Quantum bond vibrations in a C₁₅H₉ skeleton with one four-membered ring, one five-membered ring and two six-membered rings

In a Su–Schrieffer–Heeger model without Coulomb terms, 15 π electrons in all, each of spin ½, move on 15 carbon atoms, bonded along 1–2–3–4–5–6–7–8–9–10–11–1, 3–11, 4–8, 6–15–14–13–12–7. The one-electron matrix h has −t on each of the 18 bonds, and each t is the coordinate of its own untruncated oscillator, with the potential (t − 1)²/κ and the quantum ω. In units of an unstrained bond's hopping, κ = 0.6 and ω = 0.1. Enclose the ground energy E, counted from the free oscillators' zero-point energy.

Bounds are rounded outwards (lower ones down, upper ones up), and both terms of a bond's energy are rounded so as to lower it. The tables' gaps come from the printed numbers.

At t = 1, det(x + h) = x(x² − 2)(x¹² − 16x¹⁰ + 92x⁸ − 2x⁷ − 233x⁶ + 14x⁵ + 260x⁴ − 26x³ − 112x² + 14x + 9). The occupied Hückel levels are −2.551, −2.166, −1.602, −1.414, −1.086, −0.880, −0.429, 0, the last singly, which before rounding give −20.255. A Lewis structure that doubles 1–11, 3–4, 5–6, 7–8, 9–10, 12–13, 14–15, at t = 1.6, gives E ≤ −7·2.6 = −18.2.

At any geometry the electrons' energy is at least −tr|X|, with X = h − μ, and tr|X| ≤ tr(A + XA⁻¹X)/2 for every matrix A > 0. That is quadratic in the t's, so H lies above a set of softened harmonic oscillators. For μ = 0 and a diagonal A, each atom adds −A/2. A bond gains −ct², with c the mean of 1/A on its two atoms, and its ground energy is −c/(1 − κc) + (ω/2)(√(1 − κc) − 1).
A = 2.2, as in McClelland's bound, gives E ≥ −15·1.1 − 18(0.625 + 0.0074) = −27.8832. Better, take A = 2 on the nine atoms with two bonds and 2.4 on the six atoms with three bonds:
five bonds of type 2–2: c = 1/2, 1 − κc = 7/10, energy −0.7143 − 0.0082
eight bonds of type 2–3: c = 11/24, 1 − κc = 29/40, energy −0.6322 − 0.0075
five bonds of type 3–3: c = 5/12, 1 − κc = 3/4, energy −0.5556 − 0.0067
So E ≥ −(9·2 + 6·2.4)/2 − 5·0.7225 − 8·0.6397 − 5·0.5623 = −27.7416.

From above, relaxing the bonds to t = 1 + κp, with p the bond order, moves the levels to −3.37, −2.87, −2.17, −1.93, −1.49, −1.19, −0.71, −0.09, at an elastic cost of 3.672. From the unrounded levels, that determinant gives E ≤ −23.879, and mixing in states with one phonon and one electron–hole pair gives E ≤ −23.939 (40 ms). The tables give upper minus lower bound relative to the upper bound's gain over Hückel, here 3.684. The choice A = |X|, with μ at the Fermi level, makes the inequality exact at one geometry, but here μ lies on the half-filled level, so |X| is singular. The first two rows are worked above, and the last bound is a separate certificate with a full matrix A.
A | E ≥ | gap
a number | −27.8832 | 107%
by number of bonds | −27.7416 | 103%
optimized (60 ms) | −24.310 | 10%

The optimized A leaves frequencies of 0.18 to 0.88 times ω. Against the determinant it loses 0.431, 35% of that in the potential's minimum and 65% in zero-point energy, while the phonon admixture gains 0.060. Uncertified:
bonds | relaxed t | mean t in the lower bound
1–2 | 1.52 | 1.49
1–11 | 1.12 | 1.15
2–3 | 1.16 | 1.19
3–4 | 1.37 | 1.35
3–11 | 1.30 | 1.28
4–5, 9–10 | 1.34 | 1.35
4–8 | 1.26 | 1.26
5–6, 6–15 | 1.33 | 1.33
6–7 | 1.31 | 1.31
7–8 | 1.25 | 1.25
7–12, 13–14 | 1.37 | 1.36
8–9 | 1.42 | 1.41
10–11 | 1.44 | 1.43
12–13 | 1.41 | 1.41
14–15 | 1.43 | 1.43

one change | range of relaxed t | E ≥, optimized A | E ≤ | gap
ω = 0.03 | as above | −24.106 | −23.898 | 5.7%
ω = 0.3 | as above | −24.817 | −24.039 | 21%
ω = 0.5 | as above | −25.268 | −24.121 | 30%
ω = 1 | as above | −26.281 | −24.281 | 50%
κ = 0.1 | 1.03 to 1.08 | −20.974 | −20.865 | 18%
κ = 0.2 | 1.05 to 1.16 | −21.649 | −21.477 | 14%
κ = 0.3 | 1.08 to 1.25 | −22.316 | −22.090 | 12%
κ = 1.2 | 1.17 to 2.12 | −28.325 | −27.680 | 8.7%
κ = 1.5 | 1.18 to 2.42 | −30.352 | −29.566 | 8.4%